Entropy of the lattice gas with at most three particles to a bond on the kagome lattice

The infinite kagome lattice has sites A, B and C in each cell (x,y). The bonds are A–B, A–B(−1,0), A–C, A–C(0,−1), B–C, B–C(1,−1) and their translates, where a bare letter means cell 0. Each site holds n = 0 to 3 particles, and cᵢⱼ is 1 if nᵢ + nⱼ > 3 and otherwise 0. The Boltzmann weight has a factor (1 − cᵢⱼ) for each bond. Z sums these weights on a box of N sites with free boundaries. Bound p = lim (ln Z)/N, the entropy per site.

Bounds are rounded outwards (lower ones down, upper ones up). Gaps and percentages come from the printed numbers.

Give the states 0, 1, 2, 3 independent probabilities (1/2, 1/2, 0, 0) on A and B; (1/3, 1/3, 1/3, 0) on C, which breaks no exclusion. No state has an entropy above p, so p ≥ 0.8283.

Order the sites by y, then x, then letter, and write the weight as a product of one factor W per site, which depends on that site and on a few earlier ones, its shield. Summing over the last site turns its W into a number R(shield), and so on backwards, so each site multiplies Z by between min R and max R. Moving a positive factor from some sites in one W to their translates in another leaves p unchanged, and can make R more even. Each site is numbered 0, and its shield 1, 2, … is the first k of its list.
A: B(−1,0), C(0,−1), C(1,−1), C(−1,0), C(2,−1)
B: A, C(1,−1), C(2,−1), C(−1,0), C(3,−1)
C: B, A, C(−1,0), C(2,−1), C(−2,0)
States that break an exclusion within the shield cannot occur, and are left out.

With nothing moved, only the sites that interact with site 0 matter.
A: With the exclusion already obeyed on 1–2, W = (1 − c₀₁)(1 − c₀₂), so R(00) = 4, R(01) = R(10) = R(11) = 3, R(03) = R(30) = 1, and otherwise R = 2.
B: W = (1 − c₀₁)(1 − c₀₂), so R(00) = 4, R(01) = R(10) = R(11) = 3, R(02) = R(12) = R(20) = R(21) = R(22) = 2, and otherwise R = 1.
C: With the exclusion already obeyed on 1–2, W = (1 − c₀₁)(1 − c₀₂), so R(00) = 4, R(01) = R(10) = R(11) = 3, R(03) = R(30) = 1, and otherwise R = 2.
Hence 1 × 1 × 1 ≤ e^(3p) ≤ 4 × 4 × 4, and 0.000 ≤ p ≤ 1.387.

At k = 2, move factors from 2 of B to 0 of C; 1 of A to 0 of B; 2 of A to 0 of C; 1 of B to 0 of A; 2 of C to 0 of A and 1 of C to 0 of B.
A: With the exclusion already obeyed on 1–2, W = (1 − c₀₁)(1 − c₀₂) · (10/9)^(n₁² + n₂²) · (18/19)^(n₀²) · (8/9)^(n₀²), so R(00) = 1 + 0.842 + 0.503 + 0.213 = 2.558, R(01) = R(10) = 1.111 + 0.936 + 0.559 = 2.606, R(02) = R(20) = 1.524 + 1.284 = 2.808, R(03) = R(30) = 2.581, R(11) = 1.2346 + 1.0396 + 0.6208 = 2.895, R(12) = R(21) = 1.694 + 1.426 = 3.120.
B: W = (1 − c₀₁)(1 − c₀₂) · (11/13)^n₂ · (9/10)^(n₀²) · (19/18)^(n₁²) · (21/19)^(n₂²) · (8/9)^(n₀²), so R(00) = 2.344, R(01) = 2.066, R(02) = 1.923, R(03) = 1.491, R(10) = 2.332, R(11) = 2.181, R(12) = 2.030, R(13) = 1.574, R(20) = 2.235, R(21) = 2.090, R(22) = 2.388, R(23) = 1.851, R(30) = 1.627, R(31) = 1.521, R(32) = 1.738, R(33) = 2.426.
C: With the exclusion already obeyed on 1–2, W = (1 − c₀₁)(1 − c₀₂) · (13/11)^n₀ · (9/10)^(n₀²) · (19/21)^(n₀²) · (9/8)^(n₁² + n₂²), so R(00) = 1 + 0.962 + 0.614 + 0.260 = 2.836, R(01) = R(10) = 1.1250 + 1.0826 + 0.6908 ≈ 2.898, R(02) = R(20) = 1.602 + 1.541 = 3.143, R(03) = R(30) = 2.887, R(11) = 1.266 + 1.218 + 0.777 = 3.261, R(12) = R(21) = 1.802 + 1.734 = 3.536.
Hence, rounding outwards, 2.557 × 1.491 × 2.836 ≤ e^(3p) ≤ 3.120 × 2.426 × 3.537, and 0.793 ≤ p ≤ 1.096.

Next, arbitrary moved factors are optimized for each side separately, the lower one by a local search. The upper bound is then the Markov entropy decomposition, which replaces the entropy per site by that of a site given its shield. Gaps are relative to Δ ≈ 0.966, the midpoint of the best bounds.
k | shield states | p ≥ | p ≤ | gap/Δ | time
2 | 36 | 0.959 | 0.985 | 2.7% | 0.3 s
3 | 144 | 0.9653 | 0.9673 | 0.21% | 0.5 s
4 | 536 | 0.9656 | 0.9668 | 0.12% | 1 s
5 | 2,144 | 0.96587 | 0.96614 | 0.028% | 4 s

Adding C(1,−1) for A, C(2,−1) for B and C(−1,0) for C at k = 3 divides the gap by 13, while adding C(−1,0) for A, C(−1,0) for B and C(2,−1) for C at k = 4 removes 40% of it. The Bethe approximation, 0.9723, lies 0.64% of Δ above the best upper bound. At k = 4, the upper bound is 1.387 with nothing moved, 0.9975 with one-site factors, 0.9671 with pairs and 0.9668 with triples, as with all factors.

The local distribution that attains the k = 5 upper bound has, uncertified, ⟨nᵢ⟩ = 0.737, against 0.667 in the product state. With an added weight w^(nᵢ) for each site, w = 50/51 gives p ≤ 0.95161 and w = 51/50 gives p ≤ 0.98080. As p is convex in ln w, with slope ⟨nᵢ⟩, chords to p ≥ 0.96587 prove 0.720 ≤ ⟨nᵢ⟩ ≤ 0.754, averaged over sites.